11 repelling beads joined by 10 springs into a tree

Classical beads a to k move in three dimensions. Each of the springs ab, bc, bk, cd, cg, ci, cj, de, df, gh has the energy r²/2, and each of the 55 pairs of beads adds −ln r, r being their distance. Springs can cross. Enclose the lowest energy E₀.

Bounds are rounded outwards (lower ones down, upper ones up), the best c down, and energies in other dimensions up. Unless stated otherwise, gaps come from the printed bounds.

For any w > 0, −ln r ≥ m(w) − wr²/2 with m = (1 + ln w)/2, and equality at w = 1/r². Giving each pair a weight w leaves Σ m(w) plus a quadratic form in the positions, with the matrix Ω = L − L(w), where L is the springs' graph Laplacian and L(w) that of the weights. So Ω ⪰ 0 proves E₀ ≥ Σ m(w).

Equal weights. The degrees are 1, 3, 5, 3, 1, 1, 2, 1, 1, 1, 1, and det(λ − L) = λ(λ − 1)³(λ² − 4λ + 1)(λ⁵ − 13λ⁴ + 56λ³ − 96λ² + 59λ − 11). Its lowest nonzero root, 0.2679, must cover the eigenvalue 11w of L(w), so w = 0.02435 (rounded down) and E₀ ≥ −74.67.

Paths. There are 10, 17, 20, 8 pairs at graph distances D = 1, 2, 3, 4. Try w = c/D². By Cauchy–Schwarz a pair's r² is at most D times the sum of r² along a shortest path, so it loads each spring there by c/D, shared equally among such paths. The loads, divided by c, are
bc cd: 1 + 6/2 + 11/3 + 6/4 = 9.1667
cg: 1 + 5/2 + 8/3 + 4/4 = 7.1667
ci cj: 1 + 4/2 + 5/3 = 4.6667
ab bk de df: 1 + 2/2 + 4/3 + 3/4 = 4.0833
gh: 1 + 1/2 + 4/3 + 4/4 = 3.8333
Loads up to 1 keep Ω ⪰ 0, so c ≈ 0.1091. The unrounded c gives m ≈ −0.6078, −1.3009, −1.7064, −1.9941 and E₀ ≥ −78.28. Testing Ω directly allows c = 0.1749, for −65.30.

Free weights. E is convex in the Gram matrix of the beads, so its minimum in 10 dimensions is easy to find, and its unrounded distances give the best w, here rounded down.
pairs | D | r | w | m | r in 3D
ab bk de df | 1 | 1.826 | 0.299 | −0.1037 | 1.83
bc cd | 1 | 3.537 | 0.0799 | −0.7635 | 3.56
cg | 1 | 2.835 | 0.124 | −0.5437 | 2.85
ci cj | 1 | 1.636 | 0.373 | 0.0069 | 1.58
gh | 1 | 1.803 | 0.307 | −0.0905 | 1.81
ac ce cf ck | 2 | 5.172 | 0.0373 | −1.1444 | 5.20
ak ef | 2 | 1.959 | 0.26 | −0.1735 | 1.94
bd | 2 | 6.452 | 0.024 | −1.3649 | 6.54
bg dg | 2 | 5.299 | 0.0356 | −1.1677 | 5.37
bi bj di dj | 2 | 3.980 | 0.0631 | −0.8815 | 3.89
ch | 2 | 4.638 | 0.0464 | −1.0352 | 4.66
gi gj | 2 | 3.346 | 0.0892 | −0.7084 | 3.26
ij | 2 | 2.894 | 0.119 | −0.5643 | 3.15
ad be bf dk | 3 | 7.946 | 0.0158 | −1.5739 | 8.04
ag eg fg gk | 3 | 6.752 | 0.0219 | −1.4106 | 6.83
ai aj ei ej fi fj ik jk | 3 | 5.509 | 0.0329 | −1.2071 | 5.14–5.70
bh dh | 3 | 6.810 | 0.0215 | −1.4199 | 6.89
hi hj | 3 | 4.993 | 0.0401 | −1.1082 | 4.92
ae af ek fk | 4 | 9.372 | 0.0113 | −1.7415 | 9.38–9.58
ah eh fh hk | 4 | 8.123 | 0.0151 | −1.5965 | 8.21
Ω has the diagonal 0.263, 2.083, 3.775, 2.083, 0.263, 0.263, 1.232, 0.463, 0.121, 0.121, 0.263, and exact elimination finds only the positive pivots 0.263, 0.211, 0.582, 1.30, 0.002, 0.002, 0.113, 0.0007, 0.001, 0.0006. So E₀ ≥ −57.74. Weights of 14 digits (0.01 s) give −57.670, and with the best of 150 descents in 3D,
−57.670 ≤ E₀ ≤ −57.628.

Relative to the spring energy, which the virial theorem fixes at 27.5, the gap is 62% with equal weights, 75% with paths, 28% with the best c and 0.15% with free weights. The relaxed optimum spans 6 dimensions (numerically), with Σx² = 107, 47.9, 4.19, 2.65, 1.92, 1.92 along its principal axes. The trial has Σx² = 109, 48.9, 8.72. Of the gap, from unrounded values, 0.1% is the quadratic form Ω, and the tangents lose 99.9%, led by the rows of ai (56.2%), ij (18.7%) and ci (6.5%). The best energies found in 1D (−45.619) and in 2D (−56.981) obey the same bound.